An electron in a layer with an electric field and a Robin wall: local-energy bounds

In effective atomic units, H = −½ d²/dz² − 10z acts in the 1D continuum region 0 < z < 1, with ∂ψ/∂z = ½ψ at z = 0 and ψ = 0 at z = 1. The electric force is 10, towards the right wall. Bound E, the lowest level, from both sides.

Bounds, including intermediate ones, are rounded outwards (lower ones down, upper ones up). Gaps and shortfalls come from the printed numbers.

Since −10z ≥ −10, and the lowest level without it is at least 1.686, E ≥ −8.314.

Put z = x and write ψ = f(x). On 0 < x < 1,
  Hf = [−f″ − 20x f]/2.
The boundary conditions are f′(0) = ½f(0) and f(1) = 0. If f > 0 inside, E lies between the extremes of the local energy e = Hf/f (Barta). For e to stay finite, f needs f″(1) = 0.

For f = a₀ + a₁x + a₂x² + a₃x³ that means a₀ − 2a₁ = 0, a₀ + a₁ + a₂ + a₃ = 0 and a₂ + 3a₃ = 0, so f = 4 + 2x − 9x² + 3x³ = (1 − x)(4 + 6x − 3x²). Then e = (9 − 40x − 60x² + 30x³)/(4 + 6x − 3x²), which is least at x = 1 and greatest at x = 0, so −61/7 ≤ E ≤ 2.25.

Degree 4 allows:
  f = (1 − x)(2 + 3x + 9x² − 7x³) = 2 + x + 6x² − 16x³ + 7x⁴,
  f′ = 1 + 12x − 48x² + 28x³,
  f″ = 12 − 96x + 84x²,
  2·Hf = −12 + 56x − 104x² − 120x³ + 320x⁴ − 140x⁵,
  e = (−6 + 22x − 30x² − 90x³ + 70x⁴)/(2 + 3x + 9x² − 7x³).
Expand both polynomials in x^j(1 − x)^(4 − j):
j | numerator | denominator | ratio
0 | −6 | 2 | −3.00
1 | −2 | 11 | −0.18
2 | 0 | 30 | 0.00
3 | −108 | 28 | −3.86
4 | −34 | 7 | −4.86
The denominators are positive, so f has no other zero and e is a weighted mean of the ratios. Rows 4 and 2 prove −4.86 ≤ E ≤ 0.00. Subdivision sharpens that to −4.86 ≤ E ≤ −1.09, with e least at x = 1.

Degree 8 does better:
  f = (1 − x)(8 + 12x + 28x² + 3x³ + 2x⁴ − 11x⁵ − 19x⁶ + 12x⁷) = 8 + 4x + 16x² − 25x³ − x⁴ − 13x⁵ − 8x⁶ + 31x⁷ − 12x⁸,
  f′ = 4 + 32x − 75x² − 4x³ − 65x⁴ − 48x⁵ + 217x⁶ − 96x⁷,
  f″ = 32 − 150x − 12x² − 260x³ − 240x⁴ + 1302x⁵ − 672x⁶,
  2·Hf = −32 − 10x − 68x² − 60x³ + 740x⁴ − 1282x⁵ + 932x⁶ + 160x⁷ − 620x⁸ + 240x⁹,
  e = (−16 − 21x − 55x² − 85x³ + 285x⁴ − 356x⁵ + 110x⁶ + 190x⁷ − 120x⁸)/(8 + 12x + 28x² + 3x³ + 2x⁴ − 11x⁵ − 19x⁶ + 12x⁷).
Expand both polynomials in x^j(1 − x)^(8 − j):
j | numerator | denominator | ratio
0 | −16 | 8 | −2.000
1 | −149 | 76 | −1.961
2 | −650 | 336 | −1.935
3 | −1752 | 871 | −2.011
4 | −2820 | 1417 | −1.990
5 | −2797 | 1455 | −1.922
6 | −1812 | 886 | −2.045
7 | −548 | 280 | −1.957
8 | −68 | 35 | −1.943
Rows 6 and 5, rounded outwards, prove −2.046 ≤ E ≤ −1.922. Subdivision sharpens that to −2.000 ≤ E ≤ −1.942, with e least at x = 0.

The next level is Δ ≈ 9.15 higher. Polynomials fitted to flatten e about a numerical solution's energy, checked exactly, give:
degree | lower | upper | gap/Δ | seconds
5 | −2.24 | −1.69 | 0.060 | 0.007
7 | −2.019 | −1.942 | 0.0084 | 0.01
9 | −1.9787 | −1.9750 | 4.0e-4 | 0.01
11 | −1.976876 | −1.976846 | 3.3e-6 | 0.02
14 | −1.976860980 | −1.976860893 | 9.5e-9 | 0.02

At E ≈ −1.977 the eigenfunction's series begins 1 + 0.5x + 1.98x² − 3.00x³ − 0.182x⁴ − 2.57x⁵, and f/8 begins 1 + 0.5x + 2x² − 3.13x³ − 0.125x⁴ − 1.63x⁵. The printed f of degree 8 has ⟨z⟩ ≈ 0.4183, against 0.4184 for the eigenfunction (both uncertified). Its bounds are 0.0063 Δ apart, while its mean energy is only 5.4e-8 Δ above E (from unrounded values). The comparison bound falls short of the best upper bound by 0.69 Δ (potential's minimum).

Local-energy bounds on the same level with ∂ψ/∂z = −σψ at z = 1:
σ | lower | upper
0 | −6.3336 | −6.3335
1 | −5.2673 | −5.2672
10 | −2.7750 | −2.7749
∞ (ψ = 0) | −1.9769 | −1.9768